Two-orbital bosons with pair exchange on the ruby lattice at filling 1

Each site of the infinite ruby lattice (the 3.4.6.4 tiling) holds any number of bosons a and b, with n = n_a + n_b. A site has 2 hexagon bonds and 2 triangle bonds.
H = −Σ_hexagon K_ij − Σ_triangle K_ij + Σ u_i, with K_ij = a_i†a_j + b_i†b_j + h.c. and u = 1.8n(n − 1) − 0.3(a†² + b†²)(a² + b²).
Bound e, the lowest energy per site at mean density ⟨n⟩ = 1.

Bounds and percentage ranges are rounded outwards (lower ends down, upper ends up). Gaps and other percentages come from the printed numbers.

Anderson's bound writes H as a sum of overlapping cluster Hamiltonians h, each at least its lowest level. A chemical potential handles the density: replacing u by v = u + 1.3n shifts e by 1.3. Each h conserves N = Σ n, so small N can be diagonalized (levels at or near the minimum are rounded down, to certified floors). For the tail of large N, h is bounded by a sum of one-site floors, since ±K_ij ≤ n_i + n_j, and (a†² + b†²)(a² + b²) ≤ n² gives u ≥ −1.8n + (3/2)n².
A hexagon bond has h = −K₁₂ + ¼(v₁ + v₂). On |b, b⟩, |a, b⟩, |a, a⟩, |b², 0⟩, |ab, 0⟩, |a², 0⟩ (symmetrized) it is [0.65, 0, 0, −2, 0, 0; 0, 0.65, 0, 0, −2, 0; 0, 0, 0.65, 0, 0, −2; −2, 0, 0, 1.4, 0, −0.15; 0, −2, 0, 0, 1.55, 0; 0, 0, −2, −0.15, 0, 1.4]. For N = 0…4 the lowest levels are 0, −0.675, −1.0724, −1.056, −0.746. For whole n the floor is 0.375n² − 1.125n ≥ 0.7n − 2.15 on each end, so h ≥ 0.7N − 4.3, which is at least −0.8 from N = 5 on.
A triangle bond has the same h as a hexagon bond.
So e ≥ −1.3 − 1.0724 − 1.0724 ≥ −3.445.

For the star of bonds around a site, let h be 0.58u + 0.8n at the centre, plus the mean of 0.21u + 0.56n − K over its 2 hexagon neighbours, plus the mean of 0.21u + 0.56n − K over its 2 triangle neighbours. For N = 0…8 the lowest levels are 0, −0.493, −0.829, −1.015, −1.1233, −1.1241, −1.057, −0.892, −0.662, and none is below −0.338 from there to N = 11. For whole n the floor is 0.87n² − 2.244n ≥ 0.38n − 1.768 on the centre, 0.1575n² − 0.409n ≥ 0.38n − 0.9495 on each of 2 tips and 0.1575n² − 0.409n ≥ 0.38n − 0.9495 on each of 2 tips, so h ≥ 0.38N − 5.566, which is at least −1.006 from N = 12 on. The stars add up to H with u replaced by u + 1.92n, so e ≥ −1.92 − 1.1241 ≥ −3.045.

Trial states bound e from above. The best Gutzwiller product of one-site states that was found has probabilities P(0), P(1), … ≈ 0.283, 0.474, 0.205, 0.035, 0.003, <0.001, … with a condensate amplitude of 0.97. From its unrounded amplitudes, on-site energy 0.957 and hopping −3.786 give e ≤ −2.829. Products of clusters of 2 sites, holding 1/6 of the hexagon bonds and 1/3 of the triangle bonds, give −2.838.

In the table, a cluster's bonds first have equal weights within a class, each with its share of its ends. Then each u, n and bond gets its own weight. The chemical potential is optimized for every entry. Sectors up to the listed N (lower for a row's smaller clusters) are certified one by one, on symmetric states, which hold the lowest level by Perron–Frobenius. A star's rim is the bonds among its tips. Gaps from the reweighted bounds to −2.838 are relative to T = 3.78, the size of the hopping energy in the cluster product.
clusters | sites | N ≤ | states in the largest sector | e ≥ (equal) | e ≥ (reweighted) | gap | seconds
bonds | 2, 2 | 18 | 670 | −3.445 | −3.445 | 16% | 0.5
pairs of adjacent bonds of one class | 3, 3 | 8 | 671 | −3.198 | −3.193 | 9.4% | 0.4
triangles + hexagon bonds | 3, 2 | 8 | 242 | −3.319 | −3.282 | 12% | 0.1
4-rings | 4 | 10 | 4904 | −3.124 | −3.124 | 7.6% | 0.3
stars | 5 | 13 | 138644 | −3.048 | −3.045 | 5.5% | 32
stars with their rims | 5 | 13 | 138644 | −3.055 | −3.045 | 5.5% | 35

Once averaged over the lattice's symmetries, a state has the same ⟨n⟩, ⟨u⟩ and ⟨K⟩ throughout each class, and reweighting exploits that. The optimum of the equally weighted stars with their rims has these uncertified averages:
part | averages | its best share of the class's u or K
α: 1 site of degree 4 | ⟨n⟩ = 1.00, ⟨u⟩ = 0.833 | 0.58
β: 2 sites of degree 1 | ⟨n⟩ = 1.00, ⟨u⟩ = 0.751 | 0.21
γ: 2 sites of degree 2 | ⟨n⟩ = 1.00, ⟨u⟩ = 0.783 | 0.21
2 hexagon bonds α–β | ⟨K⟩ = 1.93 | 1.00
2 triangle bonds α–γ | ⟨K⟩ = 1.91 | 0.99
1 triangle bond γ–γ | ⟨K⟩ = 1.95 | 0.01
After reweighting, ⟨u⟩ = 0.809 on sites, ⟨K⟩ = 1.93 on hexagon bonds and ⟨K⟩ = 1.93 on triangle bonds. Leaving the weights of n, of u or of the bonds unoptimized gives −3.046, −3.052 or −3.052. With all weights free, also making equivalent sites agree on every P(n) up to n = 4 gives −3.044. At the reweighted optimum (−3.045) the 5-site cluster has N = 5, and P(n) ≈ 0.260, 0.506, 0.208, 0.025, 0.001, <0.001, … on a site of degree 4, against 0.281, 0.477, 0.205, 0.034, 0.003, <0.001, … in the cluster product. Thus −3.044 ≤ e ≤ −2.838, and the Gutzwiller bound is too high by 0.23% to 5.7% of T.

With the hopping scaled by s, using reweighted 4-rings:
s | e ≥ | Gutzwiller e ≤
1/4 | −0.393 | −0.219
1/2 | −1.234 | −1.000
3/4 | −2.165 | −1.894
5/4 | −4.096 | −3.783
3/2 | −5.077 | −4.750
2 | −7.050 | −6.702
As e is concave in s, the true hopping energy at s = 1 is at least (−7.05 + 2.838)/1 = −4.212 and at most (−2.838 + 0.393)/0.75 = −3.26.